A two-dimensional donor in a disc with a magnetic field: hypervirial bounds

In effective atomic units, H = ½(−i∇ + A)² − 1/r acts in the 2D continuum region r < 1, with ψ = 0 at r = 1. The vector potential A_φ = 4r describes a uniform field B = 8. States go as e^(imφ). Use moments of the density to locate E, the second level with m = 0, and its force on the wall at r = R = 1, meaning −∂E/∂R at fixed potential. Levels are counted within that sector.

Bounds, including intermediate ones, are rounded outwards (lower ones down, upper ones up). Gaps come from the printed numbers.

Here ½(m/r + A_φ)² = 8r². With r = x and e = 2E, u = √r × (radial function) obeys −u″ + Qu = eu, where Q = −(1/4)/x² − 2/x + 16x². Let ∫u² dx = 1 and w = u′(1)². For g(0) = 0, the commutator with g∂ + ∂g gives ⟨Dg⟩ = g(1)w, where Dg = ½g‴ + 2(e − Q)g′ − Q′g. So
  g = x: w = 2e + 2⟨1/x⟩ − 64⟨x²⟩
  g = x²: w = 4e⟨x⟩ + ½⟨1/x⟩ + 6 − 96⟨x³⟩
  g = x³: w = 6e⟨x²⟩ + 4 + 10⟨x⟩ − 128⟨x⁴⟩
  g = x⁴: w = 8e⟨x³⟩ + (27/2)⟨x⟩ + 14⟨x²⟩ − 160⟨x⁵⟩
  g = x⁵: w = 10e⟨x⁴⟩ + 32⟨x²⟩ + 18⟨x³⟩ − 192⟨x⁶⟩
  g = x⁶: w = 12e⟨x⁵⟩ + (125/2)⟨x³⟩ + 22⟨x⁴⟩ − 224⟨x⁷⟩
  g = x⁷: w = 14e⟨x⁶⟩ + 108⟨x⁴⟩ + 26⟨x⁵⟩ − 256⟨x⁸⟩
  g = x⁸: w = 16e⟨x⁷⟩ + (343/2)⟨x⁵⟩ + 30⟨x⁶⟩ − 288⟨x⁹⟩
If Dg > 0 inside and g(1) ≤ 0, the two sides have opposite signs, so no level has that e. Dg is linear in e, so checking two energies excludes all between. The windows below are placed knowing the levels, from local-energy bounds.

g = −3x + 20x² − 40x³ + 31x⁴ − 8x⁵ has g(1) = 0 and
  x·Dg = e(−6x + 80x² − 240x³ + 248x⁴ − 80x⁵) + 4 − 40x + (37/2)x² + 370x³ − 2064x⁴ + 5120x⁵ − 4960x⁶ + 1536x⁷.
At e = 8 that is 4 − 88x + (1317/2)x² − 1550x³ − 80x⁴ + 4480x⁵ − 4960x⁶ + 1536x⁷, which stays above 0.26 on 0 < x < 1, coming closest near x = 0.10.
At e = 10 that is 4 − 100x + (1637/2)x² − 2030x³ + 416x⁴ + 4320x⁵ − 4960x⁶ + 1536x⁷, which stays above 0.19 on 0 < x < 1, coming closest near x = 0.09.
This excludes 8 ≤ e ≤ 10.

g = −4x + 17x² + 20x³ − 185x⁴ + 321x⁵ − 230x⁶ + 61x⁷ has g(1) = 0 and
  x·Dg = e(−8x + 68x² + 120x³ − 1480x⁴ + 3210x⁵ − 2760x⁶ + 854x⁷) + 1/2 + 182x − (4595/2)x² + 7938x³ − 10229x⁴ − 1032x⁵ + 31186x⁶ − 61632x⁷ + 51520x⁸ − 15616x⁹.
At e = 15 that is 1/2 + 62x − (2555/2)x² + 9738x³ − 32429x⁴ + 47118x⁵ − 10214x⁶ − 48822x⁷ + 51520x⁸ − 15616x⁹, which stays above 0.49 on 0 < x < 1, coming closest near x = 0.
At e = 19 that is 1/2 + 30x − (2011/2)x² + 10218x³ − 38349x⁴ + 59958x⁵ − 21254x⁶ − 45406x⁷ + 51520x⁸ − 15616x⁹, which stays above 0.31 on 0 < x < 1, coming closest near x = 0.08.
This excludes 15 ≤ e ≤ 19.

g = −x + 5x² + 14x³ − 60x⁴ − 293x⁵ + 1702x⁶ − 3352x⁷ + 3280x⁸ − 1616x⁹ + 321x¹⁰ has g(1) = 0 and
  x·Dg = e(−2x + 20x² + 84x³ − 480x⁴ − 2930x⁵ + 20424x⁶ − 46928x⁷ + 52480x⁸ − 29088x⁹ + 6420x¹⁰) + 1/2 + 86x − 670x² − 10152x³ + 100621x⁴ − 326364x⁵ + 484968x⁶ − 259040x⁷ − (638375/2)x⁸ + 870310x⁹ − 944640x¹⁰ + 517120x¹¹ − 112992x¹².
At e = 40 that is 1/2 + 6x + 130x² − 6792x³ + 81421x⁴ − 443564x⁵ + 1301928x⁶ − 2136160x⁷ + (3560025/2)x⁸ − 293210x⁹ − 687840x¹⁰ + 517120x¹¹ − 112992x¹², which stays above 0.17 on 0 < x < 1, coming closest near x = 0.71.
At e = 44 that is 1/2 − 2x + 210x² − 6456x³ + 79501x⁴ − 455284x⁵ + 1383624x⁶ − 2323872x⁷ + (3979865/2)x⁸ − 409562x⁹ − 662160x¹⁰ + 517120x¹¹ − 112992x¹², which stays above 0.19 on 0 < x < 1, coming closest near x = 0.42.
This excludes 40 ≤ e ≤ 44.

Local-energy bounds show that the second level is the only one between e = 19 and 40, with the next Δ ≈ 43.7 higher. For each degree of g, linear programs extend chains of excluded windows inwards from those two values until the steps become small, each aimed part of the way to the known level and checked exactly. On what is left, any g with g(1) = 1 puts w between the extremes of Dg.
degree | new windows | e ≥ | e ≤ | gap/Δ | w ≥ | w ≤ | seconds
4 | 0 | 19 | 40 | 0.48 | 24 | 95 | 0.06
6 | 0 | 19 | 40 | 0.48 | 25 | 72 | 0.08
8 | 1 | 21 | 40 | 0.43 | 31 | 69 | 0.1
10 | 12 | 24.2 | 29.8 | 0.13 | 36.6 | 46.3 | 0.4
12 | 24 | 25.8 | 28.0 | 0.050 | 39.5 | 43.1 | 0.6
14 | 18 | 26.2 | 27.5 | 0.030 | 40.2 | 42.4 | 0.5
16 | 9 | 26.28 | 27.26 | 0.022 | 40.3 | 42.0 | 0.4
The best of these give 13.14 ≤ E ≤ 13.63, and the force w/(2R³) = w/2 lies between 20.15 and 21.00.

The eigenfunction has e ≈ 26.834, ⟨1/x⟩ ≈ 4.3674, ⟨x⟩ ≈ 0.51291 and ⟨x²⟩ ≈ 0.33043 (uncertified), so the first relation reads w ≈ 53.668 + 8.735 − 21.148 ≈ 41.3.